Four-photon Rabi model with a Kerr term: can a converged truncation be trusted?

A doublet (σz = ±1, σ₊ = σ₋† = |↑⟩⟨↓|) couples to an untruncated oscillator a. In units of a's quantum,
H = a†a + σz + 0.03a†²a² + 0.02(a⁴ + a†⁴)(σ₊ + σ₋).
Among the states that H connects to |2,↓⟩ (two quanta), the lowest level seems to settle when a few are kept. Is that plateau the sector's ground energy?

Bounds are rounded outwards (lower ones down, upper ones up).

a⁴σ₊ annihilates |2,↓⟩, and a†⁴σ₊ and a†⁴σ₋ alternately generate |2,↓⟩, |6,↑⟩, |10,↓⟩, |14,↑⟩, |18,↓⟩, …. In this chain d(n) = ⟨n|H|n⟩ and β(n) = ⟨n−1|H|n⟩², counting sites from 0.
|8j+2,↓⟩: d(2j) = (8j+2) − 1 + 0.03(8j+2)(8j+1) = 1.92j² + 8.72j + 1.06, β(2j) = 0.0004(8j+2)(8j+1)(8j)(8j−1).
|8j+6,↑⟩: d(2j+1) = (8j+6) + 1 + 0.03(8j+6)(8j+5) = 1.92j² + 10.64j + 7.9, β(2j+1) = 0.0004(8j+6)(8j+5)(8j+4)(8j+3).
Thus d = 1.06, 7.9, 11.7, 20.46, 26.18, 36.86, 44.5, 57.1, … and β = 0, 0.144, 2.016, 9.6096, 29.376, 70.224, 143.52, 263.088, ….

Cut after sites 1, 2, 3, 4, 6 and 8, the chain gives the upper bounds 1.03901177, 1.03841886, 1.03838915, 1.03838715, 1.03838695 and 1.03838694.

Further along, a flat wave of alternating sign has about this energy:
n | (d(n) + d(n+1))/2 | β(n+1) | β(n+2) | mean d minus both √β
2 | 16.08 | 9.6096 | 29.376 | 7.56
4 | 31.52 | 70.224 | 143.52 | 11.2
10 | 100.88 | 1566.576 | 2210.88 | 14.3
20 | 293.28 | 20386.128 | 24529.824 | −6.12
40 | 966.08 | 292875.792 | 322419.552 | −143
100 | 5288.48 | 10708470.864 | 11138372.256 | −1321
200 | 20172.48 | 167556973.584 | 170914310.496 | −5845

Far out, d grows as 1.92j² and √β as 1.28j². Put the amplitudes 1, −1, … on the 6 sites from n = 2j, which have five links between them. The energy is (Σd − 2Σ√β)/6:
j | Σd | Σ√β ≥ | energy ≤
5 | 797.76 | 278.69 | 40.1
25 | 9332.16 | 4518.69 | 49.2
50 | 32960.16 | 17018.69 | −179.5
100 | 123416.16 | 66018.69 | −1436.8
500 | 2920664.16 | 1610018.69 | −49895.5
Its leading term is (1.92 − 10·1.28/6)j² ≈ −0.213j², which tends to −∞. So H has no lower bound in this sector, and 1.03838694 is not a ground-state energy.

Longer cuts give 1.03838694 after site 30, −125.54 after site 50 and −965 after site 100.